12 repelling beads joined by 20 springs

Classical beads a to l move in a plane. Each of the springs ab, ag, al, bc, be, bh, cd, cg, ck, de, di, dl, ef, ej, fg, fh, hi, ij, jk, kl has the energy r²/2, and each of the 66 pairs of beads adds 1/r³, r being their distance. Springs can cross. Enclose the lowest energy E₀.

Bounds are rounded outwards (lower ones down, upper ones up), the best c down, and energies in other dimensions up. Unless stated otherwise, gaps come from the printed bounds.

For any w > 0, 1/r³ ≥ m(w) − wr²/2 with m = (5/2)(w/3)^(3/5), and equality at w = 3/r⁵. Giving each pair a weight w leaves Σ m(w) plus a quadratic form in the positions, with the matrix Ω = L − L(w), where L is the springs' graph Laplacian and L(w) that of the weights. So Ω ⪰ 0 proves E₀ ≥ Σ m(w).

Equal weights. The degrees are 3, 4, 4, 4, 4, 3, 3, 3, 3, 3, 3, 3, and det(λ − L) = λ(λ − 3)⁴(λ − 5)(λ² − 7λ + 8)²(λ² − 9λ + 16). Its lowest nonzero root, 1.4384, must cover the eigenvalue 12w of L(w), so w = 0.1198 (rounded down) and E₀ ≥ 23.89.

Paths. There are 20, 38, 8 pairs at graph distances D = 1, 2, 3. Try w = c/D⁵. By Cauchy–Schwarz a pair's r² is at most D times the sum of r² along a shortest path, so it loads each spring there by c/D⁴, shared equally among such paths. The loads, divided by c, are
al fg hi jk: 1 + 4/16 + 2/81 = 1.2747
ab bh cg ck di dl ef ej: 1 + 4/16 + (3/2)/81 = 1.2685
bc be cd de: 1 + 4/16 + (1/2)/81 = 1.2562
ag fh ij kl: 1 + 3/16 + (1/2)/81 = 1.1937
Loads up to 1 keep Ω ⪰ 0, so c ≈ 0.7845. The unrounded c gives m ≈ 1.11795, 0.13974, 0.04141 and E₀ ≥ 28.00. Testing Ω directly allows c = 0.86, for 29.58.

Free weights. E is convex in the Gram matrix of the beads, so its minimum in 11 dimensions is easy to find, and its unrounded distances give the best w, here rounded down.
pairs | D | r | w | m | r in 2D
ab bh cg ck di dl ef ej | 1 | 1.391 | 0.576 | 0.9288 | 1.68
ag fh ij kl | 1 | 1.370 | 0.621 | 0.9717 | 1.26
al fg hi jk | 1 | 1.407 | 0.544 | 0.8975 | 1.59
bc be cd de | 1 | 1.398 | 0.561 | 0.9142 | 1.10
ac bf bg cl dj dk eh ei | 2 | 1.637 | 0.255 | 0.5696 | 1.20
ad bi bl cf cj dh eg ek | 2 | 1.987 | 0.0968 | 0.3186 | 2.30
ae bj bk ch ci df dg el | 2 | 2.113 | 0.0711 | 0.2647 | 2.59
af ak fi gh gl hj ik jl | 2 | 2.196 | 0.0588 | 0.2362 | 2.63
ah fj gk il | 2 | 2.443 | 0.0344 | 0.1712 | 3.37
bd ce | 2 | 1.724 | 0.197 | 0.4879 | 1.56
ai fk gj hl | 3 | 2.819 | 0.0168 | 0.1114 | 3.72
aj fl gi hk | 3 | 2.786 | 0.0178 | 0.1153 | 3.50
Ω has the diagonal 0.65, 0.683, 0.683, 0.683, 0.683, 0.65, 0.65, 0.65, 0.65, 0.65, 0.65, 0.65, and exact elimination finds only the positive pivots 0.650, 0.406, 0.400, 0.274, 0.009, 0.223, 0.005, 0.005, 0.004, 0.005, 0.003. So E₀ ≥ 32.24. Weights of 14 digits (0.01 s) give 32.26, and with the best of 150 descents in 2D,
32.26 ≤ E₀ ≤ 36.60.

Relative to the upper bound, the gap is 35% with equal weights, 23% with paths, 19% with the best c and 12% with free weights. The relaxed optimum spans 6 dimensions (numerically), with Σx² = 8.02, 8.02, 2.17, 1.41, 1.41, 0.528 along its principal axes. The trial has Σx² = 15.1, 15.1. Of the gap, from unrounded values, 2.8% is the quadratic form Ω, and the tangents lose 97.2%, led by the rows of ac (34.7%), ab (17.9%) and bc (16.2%). The best energies found in 1D (88.59) and in 3D (32.94) obey the same bound.